A donor in a parabolic well and a parallel magnetic field

The confinement has ω_x = 0.25, and B = 1 lies along z. In effective atomic units and without spin, H = ½(p + A)² + 0.03125x² − 1/r, with A = (0, x, 0). Enclose E, the second level with even parity under (x, y) → (−x, −y) and even parity under z → −z, in the 3D continuum.

Bounds, including intermediate ones, are rounded outwards (lower ones down, upper ones up). Gaps and percentages come from the printed numbers.

Expanded, H = H₀ − 1/r with H₀ = ½p² + 0.53125x² + x p_y. Its normal modes have Ω⁴ − 1.0625Ω² = 0, or Ω = 0 and 1.0308, and motion along z is free. So its spectrum in the sector starts at E₀ ≈ 0.5154.

Giving 0.027p² to the attraction puts its level n = 2 at −0.125/0.054. Then H₀ − 0.027p² has Ω⁴ − 1.00513Ω² = 0, or Ω = 0 and 1.00256, so it's at least 0.5012. Together, E ≥ −1.8137.

To prove E ≥ ε, show that H − ε has at most one negative eigenvalue. For a share t of the kinetic energy, write H − ε = [t(p² + λ²)/2 − 1/r] + W. The bracket is diagonal in the Sturmians, which are Coulomb functions with the common exponent λ and ⟨1/r⟩ = 1. Its entries are tλn − 1, with n = radial nodes + ℓ + 1, so only the first few are negative. If W ≥ 0, then W ≥ WP(PWP)⁻¹PW for any projector P (Aronszajn), and with P on a few Sturmians that leaves a finite matrix. For one function φ, with w = ⟨s, Wφ⟩ on each Sturmian s, the determinant changes sign, so that one negative eigenvalue is lifted, if ⟨φ, Wφ⟩ + Σw²/(tλn − 1) < 0. Sturmians left out of a table have w = 0.

Take t = 0.053, λ = 7 and ε = −0.8. Then H₀ − 0.0265p² has Ω⁴ − 1.00619Ω² = 0, or Ω = 0 and 1.00309, so it's at least 0.50154. That is at least ε + tλ²/2 = 0.4985, so W ≥ 0. For the single Sturmian φ with nℓ, m = 2s, 0,
  Wφ = [13.258/r − 23.7 + 0.53125x² + x p_y]φ.
The table has each operator's element between s and φ at λ = 1. By scaling, w is their sum with the weights −23.7/7 ≈ −3.3857, 0.53125/7³ ≈ 0.0015488 and 1/7 ≈ 0.14286, plus 13.258 for s = φ.
s (nℓ, m) | overlap | x² | x p_y | w | tλn − 1 | w²/(tλn − 1)
1s, 0 | −√2/2 | −3√2/2 | 0 | 2.391 | −0.629 | −9.089
2s, 0 | 2 | 7 | 0 | 6.497 | −0.258 | −163.6
3s, 0 | −√6/2 | −4√6 | 0 | 4.131 | 0.113 | 151.0
3d, 2 | 0 | −15√2/4 | −√2/2 | −0.1092 | 0.113 | 0.1055
3d, 0 | 0 | 5√3/2 | 0 | 0.006707 | 0.113 | 4.0e-4
3d, −2 | 0 | −15√2/4 | √2/2 | 0.09280 | 0.113 | 0.07621
4s, 0 | 0 | 9√2/2 | 0 | 0.009857 | 0.484 | 2.0e-4
4d, 2 | 0 | 3√3 | √3/2 | 0.1318 | 0.484 | 0.036
4d, 0 | 0 | −3√2 | 0 | −0.006571 | 0.484 | 8.9e-5
4d, −2 | 0 | 3√3 | −√3/2 | −0.1157 | 0.484 | 0.028
5s, 0 | 0 | −√10/2 | 0 | −0.002449 | 0.855 | 7.0e-6
5d, 2 | 0 | −√42/4 | 0 | −0.002509 | 0.855 | 7.4e-6
5d, 0 | 0 | √7/2 | 0 | 0.002049 | 0.855 | 4.9e-6
5d, −2 | 0 | −√42/4 | 0 | −0.002509 | 0.855 | 7.4e-6
The last column and ⟨φ, Wφ⟩ = 6.497 add up to −15 < 0. That lifts one of the two negative eigenvalues, so E ≥ −0.8.

Now P takes all Sturmians with n ≤ N. The upper bound is Rayleigh–Ritz's in the same shells, with its own λ, and both are checked in interval arithmetic.
N | functions | λ | t | lower | upper | gap/binding | seconds, given λ
2 | 2 | 6.5 | 0.052 | −0.60 | 1.7 | 7.6 | 0.01
3 | 6 | 5 | 0.053 | −0.17 | 0.61 | 2.6 | 0.01
5 | 19 | 4 | 0.051 | 0.09 | 0.36 | 0.89 | 0.02
7 | 44 | 4 | 0.045 | 0.143 | 0.262 | 0.39 | 0.02
10 | 110 | 4 | 0.041 | 0.176 | 0.223 | 0.15 | 0.06
14 | 280 | 4 | 0.038 | 0.200 | 0.2126 | 0.041 | 0.3
17 | 489 | 3 | 0.054 | 0.2088 | 0.2115 | 0.0089 | 1
With E₀ ≈ 0.51539, the binding energy obeys 0.3038 ≤ E₀ − E ≤ 0.3066, and relative gaps use its lower end. The earlier lower bounds fall short of the best upper one by 667% (shared kinetic energy) and 333% (one-function projection).

Keeping only the lowest angular momenta, at N = 14 and the same λ, with t searched afresh:
max ℓ | its weight in ψ at N = 17 (uncertified) | lower | upper
0 | 0.2349 | none found | 1.300
2 | 0.5392 | 0.07 | 0.41
4 | 0.1723 | 0.160 | 0.269
6 | 0.0416 | 0.182 | 0.230
8 | 0.0095 | 0.193 | 0.2177

The best Ritz function's moments (uncertified) are ⟨1/r⟩ ≈ 0.406, ⟨x²⟩ ≈ 1.63, ⟨y²⟩ ≈ 4.11, ⟨z²⟩ ≈ 2.86 and ⟨L_z⟩ ≈ −1.00.

Other levels, bounded the same way:
sector | level | lower | upper | level − E ≥ | ≤
even m, odd in z | 1 | 0.2589 | 0.2653 | 0.0474 | 0.0565
odd m, even in z | 1 | 0.0871 | 0.0885 | −0.1244 | −0.1203
even m, even in z | 1 | −0.31514 | −0.31504 | −0.52664 | −0.52384